Two spin-½ fermions on a ring with a lattice of six wells

Two spin-½ fermions (ħ = m = 1) move in the continuum on a ring of circumference 12, with −6 ≤ x ≤ 6, in the potential v(x) = −0.5 cos(πx). They have the softened dipolar repulsion w(r) = 0.5/(r² + 1)^(3/2) along the chord r = (12/π)|sin(πΔx/12)|. E is the lowest singlet without flux. What does a flux Φ of half a quantum do?

Bounds, including those on w and one-particle levels, are rounded outwards (lower ones down, upper ones up). Gaps come from the printed numbers.

The lowest one-particle levels are:
Φ | orbital | free wavenumber | energy to first order in v | certified at least
0 | 1 | 0 | 0 + 0 | −0.0253
0 | 2, 3 | ±(1/6)π | 0.1371 + 0 ± 0 | 0.1087, 0.1087
0 | 4, 5 | ±(1/3)π | 0.5483 + 0 ± 0 | 0.5036, 0.5036
½ | 1, 2 | ±(1/12)π | 0.0343 + 0 ± 0 | 0.0083, 0.0083
Dropping w gives E ≥ −2 × 0.0253 = −0.0506, and w ≥ w(12/π) ≥ 0.008 raises that to −0.0426.

A preliminary trial state gives E ≤ 0.01. Bazley's inequality w ≥ P[P(w + c)⁻¹P]⁻¹P − c holds for any projection P and shift c > 0. If P keeps the orbital products with energy under the cutoff 0.01 + c, all others stay at or above 0.01, and a finite matrix gives the bound. For the orbitals (1,1) alone, ⟨w⟩ ≈ 0.087 would become 1/11.84 − 0.05 ≈ 0.034 at c = 0.05. The cutoff 0.06 keeps one singlet and gives −0.016.

Rayleigh–Ritz gives upper bounds, and gaps are relative to w's effect, 0.0584.
c | cutoff | states | lower | upper | gap | time
0.05 | 0.06 | 1 | −0.016 | 0.037 | 91% | 50 ms
0.2 | 0.21 | 3 | 0.001 | 0.037 | 62% | 40 ms
0.7 | 0.71 | 12 | 0.0066 | 0.0095 | 5.0% | 40 ms
3 | 3.01 | 38 | 0.00777 | 0.00789 | 0.21% | 50 ms
10 | 10.01 | 121 | 0.0078199 | 0.0078226 | 0.0046% | 80 ms
At the fixed cutoff 3.01, c = 0.15 gives 0.006811, c = 1.5 gives 0.007675, c = 3 gives 0.007772 and c = 3.3 gives only the omitted states' 3.01 − 3.3 = −0.29. Altogether 0.0078199 ≤ E ≤ 0.0078226.

The same method encloses the other states.
state | bound without w | main orbitals and weight | lower | upper | minus E
lowest triplet at Φ = 0 | 0.0834 | degenerate | 0.1016560 | 0.1016576 | [0.0938334, 0.0938377]
lowest singlet at Φ = ½ | 0.0166 | degenerate | 0.0748512 | 0.0748539 | [0.0670286, 0.0670340]
lowest triplet at Φ = ½ | 0.0166 | degenerate | 0.0347957 | 0.0347973 | [0.0269731, 0.0269774]
The flux raises the ground state by between 0.0269731 and 0.0269774. The ground state is a singlet at Φ = 0 and a triplet at Φ = ½.

Other repulsions give:
w | ground state at Φ = 0 | at Φ = ½ | shift
0.05/(r² + 1)^(3/2) | singlet [−0.04215, −0.04214] | triplet [0.01856, 0.01857] | [0.06070, 0.06072]
0.125/(r² + 1)^(3/2) | singlet [−0.03105, −0.03104] | triplet [0.02136, 0.02137] | [0.05240, 0.05242]
0.25/(r² + 1)^(3/2) | singlet [−0.01550, −0.01549] | triplet [0.02593, 0.02594] | [0.04142, 0.04144]
0.75/(r² + 1)^(3/2) | singlet [0.02487, 0.02488] | triplet [0.04332, 0.04333] | [0.01844, 0.01846]